The sixth electron miniband of an InGaAs-based superlattice with ten layers in 41.3 nm

At zero in-plane momentum, an electron's envelope u(z) has H = −(d/dz) p (d/dz) + V, with p = (38.1/m) meV nm² for a relative mass m. These model layers repeat without end:

layer | material | d (nm) | V (meV) | m
1 | In0.52Al0.48As | 2 | 520 | 0.075
2 | In0.53Ga0.47As | 5 | 0 | 0.043
3 | In0.52Al0.48As | 2.5 | 520 | 0.075
4 | In0.53Ga0.47As | 8 | 0 | 0.043
5 | In0.52Al0.48As | 0.8 | 520 | 0.075
6 | In0.53Ga0.47As | 6 | 0 | 0.043
7 | In0.52Al0.48As | 2.5 | 520 | 0.075
8 | In0.53Ga0.47As | 6 | 0 | 0.043
9 | In0.52Al0.48As | 1.5 | 520 | 0.075
10 | In0.53Ga0.47As | 7 | 0 | 0.043

Enclose miniband 6 for all Bloch vectors, in meV.

All bounds are rounded outwards (lower ones down, upper ones up). Widths, gaps and percentages come from the printed bounds.

A free (Neumann) cut lets u jump, so it can only lower the levels. A hard (Dirichlet) one forces u = 0, and can only raise them. Neither leaves any dependence on the Bloch vector. Cutting all ten interfaces leaves boxes with levels V + p(jπ/d)², from j = 0 if free and j = 1 if hard. Here p ≈ 508.0, 886.0, 508.0, 886.0, 508.0, 886.0, 508.0, 886.0, 508.0, 886.0 and pπ²/d² ≈ 1253, 349.8, 802.2, 136.6, 7834, 242.9, 802.2, 242.9, 2228, 178.5. Rounded outwards, the free levels start 0, 0, 0, 0, 0, 136, 178 and the hard ones 137, 179, 243, 243, 350, 547, 714.

Cutting through the middles of layers 1, 3, 5, 7 and 9 leaves five wells.

between layers | lowest free levels ≥ | lowest hard levels ≤
1 and 3 | 104.16, 424.78 | 147.26, 616.84
3 and 5 | 46.66, 219.61, 538.69 | 85.74, 348.16, 795.98
5 and 7 | 66.42, 326.56 | 133.85, 549.09
7 and 9 | 79.31, 338.48 | 120.66, 498.26
9 and 1 | 63.55, 272.85 | 99.38, 407.00

Sorted, these put miniband 6 in [219.61, 348.16] and miniband 7 above 272.85, which doesn't separate them.

Each level is certified by a count. A layer's solution with end values u and w gives ⟨H − E⟩ = a(u² + w²) − 2buw, where q = √(|E − V|/p), a = pq cot qd and b = pq/sin qd (hyperbolic if E < V). Adding these forms gives an exact Schur complement, a cyclic matrix in which neighbouring interfaces couple by −b (the last by +b if u is antiperiodic). So the levels below E number Σ ⌊qd/π⌋, over layers with E > V, plus that matrix's negative pivots (Wittrick–Williams).

By Floquet theory the bottom of miniband 6 is the sixth antiperiodic level. At E = 264.95, with p and q unrounded in the later columns:

layer | E − V | q | qd | a | b
1 | −255.05 | 0.7086 | 1.417 | 404.896 | 185.405
2 | 264.95 | 0.5468 | 2.734 | −1122.652 | 1222.745
3 | −255.05 | 0.7086 | 1.771 | 381.400 | 126.098
4 | 264.95 | 0.5468 | 4.375 | 170.158 | −513.529
5 | −255.05 | 0.7086 | 0.567 | 701.600 | 602.226
6 | 264.95 | 0.5468 | 3.281 | 3453.256 | −3487.081
7 | −255.05 | 0.7086 | 1.771 | 381.400 | 126.098
8 | 264.95 | 0.5468 | 3.281 | 3453.256 | −3487.081
9 | −255.05 | 0.7086 | 1.063 | 457.516 | 282.411
10 | 264.95 | 0.5468 | 3.828 | 591.585 | −764.677

From the interface before layer 1, the diagonal is 996.481, −717.756, −741.252, 551.558, 871.758, 4154.856, 3834.656, 3834.656, 3910.772, 1049.101 and the corner entry −764.677. These rounded entries have pivots 996, −752, 1246, 539, 382, 3206, 42.1, 3457, 393, 2.9, of the same signs as the exact ones, so the count is 4 + 1 = 5 and the bottom is above 264.95.

The top of miniband 6 is the sixth periodic level. At E = 265.62:

layer | E − V | q | qd | a | b
1 | −254.38 | 0.7076 | 1.415 | 404.5414 | 185.5498
2 | 265.62 | 0.5475 | 2.738 | −1134.8306 | 1234.1767
3 | −254.38 | 0.7076 | 1.769 | 381.0018 | 126.2433
4 | 265.62 | 0.5475 | 4.380 | 167.3667 | −513.1893
5 | −254.38 | 0.7076 | 0.566 | 701.4282 | 602.3093
6 | 265.62 | 0.5475 | 3.285 | 3356.4315 | −3391.3101
7 | −254.38 | 0.7076 | 1.769 | 381.0018 | 126.2433
8 | 265.62 | 0.5475 | 3.285 | 3356.4315 | −3391.3101
9 | −254.38 | 0.7076 | 1.061 | 457.2246 | 282.5407
10 | 265.62 | 0.5475 | 3.833 | 586.5226 | −761.1573

From the interface before layer 1, the diagonal is 991.0640, −730.2892, −753.8288, 548.3685, 868.7949, 4057.8597, 3737.4333, 3737.4333, 3813.6561, 1043.7472 and the corner entry 761.1573. These rounded entries have pivots 991, −765, 1237, 535, 377, 3096, 22.1, 3015, −0.44, 2299, of the same signs as the exact ones, so the count is 4 + 2 = 6 and the top is below 265.62.

Bisecting on the same count gives the levels for each choice of cut:

cut at | bottom ≥ | top ≤ | excess over the last row's width | time
every interface | 136 | 547 | 6.2×10⁴% | –
every barrier | 219.61 | 348.16 | 1.9×10⁴% | 1.3 s
middle of layer 1 only | 264.91 | 265.94 | 55% | 0.2 s on average
middle of layer 2 only | 128 | 310 | 2.7×10⁴% | –
middle of layer 3 only | 254.1 | 276.9 | 3339% | –
middle of layer 4 only | 127 | 271 | 2.2×10⁴% | –
middle of layer 5 only | 232.3 | 313.1 | 1.2×10⁴% | –
middle of layer 6 only | 127 | 313 | 2.8×10⁴% | –
middle of layer 7 only | 261.64 | 269.57 | 1096% | –
middle of layer 8 only | 127 | 303 | 2.6×10⁴% | –
middle of layer 9 only | 264.955 | 265.710 | 14% | –
middle of layer 10 only | 128 | 308 | 2.7×10⁴% | –
no cut | 264.955 | 265.618 | – | 0.1 s

The free cut in layer 5 loses about 33 at the bottom. Adding γu² just after it and subtracting γu² just before it changes nothing in the uncut crystal, but makes the bound 251.895 at γ = −150, 264.521 at γ = −300 and 194.325 at γ = −590 meV nm. These γ are chosen from the uncut crystal's edge state, as about half, once and twice its p(du/dz)/u ≈ −296 there.

With no cut, the bottom is also at most 264.956 and the top at least 265.617, so the width lies in [0.661, 0.663]. Miniband 5 ends in [127.056, 127.057], so the gap below lies in [137.898, 137.900]. Miniband 7 starts in [313.910, 313.911], so the gap above lies in [48.292, 48.294].